Is there a gap in the area-weighted Motzkin chain?

Each site of an infinite chain has the states |0⟩, |u⟩, |d⟩, and H = Σhᵢ, where hᵢ acts on 2 consecutive sites as P₁ + P₂ + P₃, with orthogonal projectors on
P₁: |0u⟩ − 3|u0⟩
P₂: |d0⟩ − 3|0d⟩
P₃: |00⟩ − 3|ud⟩
Bound Δ, the infimum of the positive spectrum over all finite defects and domain walls between zero-energy states.

All bounds are rounded outwards (lower ones down, upper ones up). The percentage width comes from the printed bounds.

The moves conserve the count N(u) − N(d). Up to period 3, the repeating patterns on which no term acts are u and d.

Upper bounds. H maps a finite defect in such patterns only to other shapes and positions of it, and any positive level among these is at least Δ (z is the Bloch phase per step, tried at ±1). A search of hundreds of defects for low levels gave this example:
- …uuu 0 uuu… only hops, in steps of 1. On it 10H = 10 − 3z − 3z⁻¹. At z = 1 this is 2/5.

On 3 sites, h₁+h₂ splits the strings on which it acts into connected classes:
000 0ud u0d ud0: [[2,−3,0,−3], [−3,10,−3,0], [0,−3,18,−3], [−3,0,−3,10]]/10, eigenvalues 0, 1 (×2), 2
00u 0u0 u00 uud udu (and 1 more with this spectrum): [[2,−3,0,0,−3], [−3,10,−3,0,0], [0,−3,10,−3,0], [0,0,−3,9,0], [−3,0,0,0,9]]/10, characteristic polynomial x(100x² − 150x + 53)(100x² − 250x + 153), eigenvalues 0, (15 − √13)/20, (15 + √13)/20, (25 − √13)/20, (25 + √13)/20
0uu u0u uu0 (and 1 more with this spectrum): [[1,−3,0], [−3,10,−3], [0,−3,9]]/10, eigenvalues 0, 7/10, 13/10
0du d0u du0: [[9,−3,0], [−3,2,−3], [0,−3,9]]/10, eigenvalues 0, 9/10, 11/10

A short certificate, checked exactly, is M = {h₁,h₂} + ΣᵢΣ_P aᵢ(P) Pᵢ ≥ 0, where h = ΣP:
projector | a₁, a₂ | 1 − Σa
P₁ | 0.5, 0.34 | 0.16
P₂ | 0.32, 0.52 | 0.16
P₃ | 0.42, 0.42 | 0.16
The anticommutators have total weight 1 at distance 1, as in H², and farther terms commute and have products ≥ 0. So the translates of M add up to at most H² − 0.16H, and Δ ≥ 0.16.

Lower bounds. Let εₘ be the least nonzero level of m consecutive terms with open ends. Terms more than 1 apart commute, so their products are ≥ 0, and ‖h‖ ≤ 1. Squaring the block and adding its translates, as Knabe did, then gives Δ ≥ (mεₘ − 1)/(m − 1). Gosset and Mozgunov's weights j(m + 1 − j) on the terms give (28/27)(ε₆ − 3/28) at m = 6. More flexibly, a semidefinite program makes Σᵢⱼhᵢhⱼ/(m − |i − j|) − γΣhᵢ/m + Y⊗1 − 1⊗Y ≥ 0 on the block, where Y acts on the excited states of m − 1 terms, within each class of strings that they connect. Over all translates Y cancels and only distant products are missing, so H² ≥ γH and Δ ≥ γ.
m | largest matrix | εₘ ≥ | in the class of | Knabe | Gosset–Mozgunov | unknowns in Y | γ | seconds
2 | 5 | 0.5697 | 00u | 0.1394 | 0.1394 | 3 | 0.161 | 0.03
3 | 12 | 0.4568 | 000u | 0.1852 | 0.217 | 35 | 0.307 | 0.06
4 | 30 | 0.4063 | 0000u | 0.2084 | 0.245 | 300 | 0.316 | 0.2
5 | 76 | 0.3793 | 00000u | 0.224 | 0.258 | 2394 | 0.317 | 4
6 | 196 | 0.3630 | 000000u | 0.2356 | 0.265 | – | not run | 0.2

What mattered at m = 4. Each version of that inequality is limited by a worst block state (uncertified), whose products at distance 0, 1, … add up to about the best γ, in units of its energy. With Y = 0 it has 14, 36, 36, 14% of its energy on successive terms (averaged over degenerate states), whereas Y forces equal shares.
version | % of its energy in the leading parts of h | products by distance | γ
Y = 0 | P₁: 41.4, P₂: 41.4, P₃: 17.2 | 1.000, −0.797, 0.011, 0.0002 | 0.213
no products beyond distance 1 | P₁: 42, P₂: 42, P₃: 16 | 1.000, −0.715 | 0.284
full | P₁: 43, P₂: 43, P₃: 14 | 1.000, −0.693, 0.009, 0.0002 | 0.316

So 0.317 ≤ Δ ≤ 2/5, a width of 21% of the upper bound.